The Hartree–Fock weight in trans-cinnamic acid, from energy moments

trans-Cinnamic acid, C₉H₈O₂, has the SMILES OC(=O)/C=C/c1ccccc1, whose order numbers its heavy atoms. It is held planar, with these (y, z) in Å: O1 (−0.98, 4.27), C2 (0.07, 3.40), O3 (1.22, 3.78), C4 (−0.39, 2.00), C5 (0.51, 1.00), C6 (0.24, −0.44), C7 (1.33, −1.33), C8 (1.14, −2.71), C9 (−0.16, −3.23), C10 (−1.25, −2.36), C11 (−1.06, −0.98), H on O1 (−0.59, 5.16). The other hydrogens lie on the outer bisectors, with C–H = 1.09 Å. Ĥ is the Coulomb Hamiltonian of 8 of its 12 valence π electrons (70 electrons in all are frozen) in 8 orbitals: π₃² π₄² π₅² π₆² of Hartree–Fock (RHF) in 6-31G, and the lowest 4 of the 5 virtual π combinations closest to the STO-3G space. Its rounded integrals define a finite-basis problem, not the continuum one. Energies are in mEh, with totals counted from E(RHF) = −495.006 Eh. The Fock levels are π₃ −484 (46% on O1), π₄ −422 (28% on C5), π₅ −351, π₆ −322 (24% on C4), π₇ 128 (24% on C5), π₈ 221, π₉ 244 (25% on C2) and π₁₀ 351 (27% on C4). Percentages are uncertified weights of orbitals on atoms and, below, of vectors in excitations i → a of the RHF determinant (only the largest are listed).

ψ is the lowest of 1764 ¹A′ states (in Cs), with energy E₀. Bound w = |⟨Φ|ψ⟩|², for the RHF determinant Φ, from its Lanczos coefficients a_k (diagonal) and b_k, which encode its energy moments, and a sharp floor under the second level. Bounds are rounded outwards. Widths are taken from the printed bounds; other table entries, intermediate steps and diagnostics use unrounded values.

As exceptions, (V/D)², the share of the variance and the share of the slack come from the printed numbers.

The second ¹A′ level (51% π₅ → π₇), rounded down, is β = 228. A verified Cholesky factorization of Ĥ − β plus a rank-one term proves that only ψ lies below it (this step needs the whole matrix, and is not timed below). So w is Φ's whole weight below 228. These are the heaviest excitations in ψ, each with the norm V and mean energy D of its part of ĤΦ, and the first-order weight (V/D)² (all uncertified):
excitation | coupling V | energy D | (V/D)² | weight in ψ
π₅² → π₈² | 82 | 656 | 0.016 | 0.014
π₅ π₆ → π₇ π₈ | 52 | 611 | 0.0072 | 0.0081
π₆² → π₇² | 41 | 558 | 0.0054 | 0.0078
π₄ π₆ → π₇ π₁₀ | 51 | 1007 | 0.0026 | 0.0065
π₅ π₆ → π₈ π₉ | 63 | 776 | 0.0066 | 0.0058

Their V² make up 33% of the variance, b₁² = 230.77². With a₁ = 0, Cantelli's inequality gives w ≥ 228²/(228² + 230.77²) ≈ 0.493. Next, a₂ = 826.74, so the Ritz values are 413.37 ∓ √(413.37² + 230.77²) = −60.05 and 886.79. As E₀ is below the first, averaging (Ĥ − 886.79)² in Φ gives w ≤ (230.77² + 886.79²)/946.84² ≈ 0.937 (Gauss). For the other side, the pivots of the Lanczos matrix minus β start from d₁ = −228, with d₂ = 826.74 − 228 + 230.77²/228 = 832.3. Closing the chain with a* = β + b₂²/d₂ = 228 + 365.62²/832.3 = 388.6 makes β an eigenvalue, with the levels −84.7, 228 and 1072 (Gauss–Radau) and the lowest eigenvector (1, −0.3669, 0.2834). No spectrum with these moments has less weight below β (Chebyshev–Markov–Stieltjes), so w ≥ 1/(1 + 0.3669² + 0.2834²) ≈ 0.823.

Repeating this for 8 steps (10 ms to find a_k and b_k), the lowest levels also enclose E₀ (Lehmann, Ritz). The last column uses the uncertified w = 0.90660:
k | a_k | b_k | d_k | a* | E₀ ≥ | E₀ ≤ | w ≥ | w ≤ | width/(1 − w)
1 | 0 | 231 | −228 | −6 | −233.6 | 0 | 0.493 | 1 | 5.4
2 | 827 | 366 | 832 | 389 | −84.7 | −60.0 | 0.823 | 0.937 | 1.2
3 | 1323 | 591 | 934 | 602 | −71.5 | −66.7 | 0.888 | 0.918 | 0.32
4 | 1457 | 742 | 855 | 871 | −69.6 | −68.2 | 0.900 | 0.912 | 0.13
5 | 1820 | 759 | 949 | 834 | −69.09 | −68.72 | 0.9049 | 0.9084 | 0.037
6 | 1848 | 915 | 1014 | 1054 | −68.96 | −68.84 | 0.9061 | 0.9075 | 0.015
7 | 1789 | 838 | 735 | 1184 | −68.933 | −68.895 | 0.90645 | 0.90693 | 0.0051
8 | 1899 | 819 | 715 | 1166 | −68.926 | −68.913 | 0.90654 | 0.90671 | 0.0018

At k = 3, 62% of the slack is in the lower bound, whose spectrum puts 0.051 at 228. The true second level has 8.3×10⁻⁷, and the heaviest excited levels have 0.0045 at 231 (86% π₆ → π₇), 0.0064 at 399 (18% π₅ π₆ → π₇ π₈) and 0.0056 at 517 (30% π₄ → π₁₀), uncertified. Lowering β to 80 or −10 would leave w ≥ 0.829 or 0.571. Knowing E₀ = −68.92 would give Eckart's w ≥ 228/296.92 ≈ 0.767, and Gordon's w ≤ 1/(1 + (68.92/230.77)²) ≈ 0.919, and then [0.892, 0.910] at k = 2, [0.9039, 0.9075] at k = 3 and [0.90590, 0.90690] at k = 4.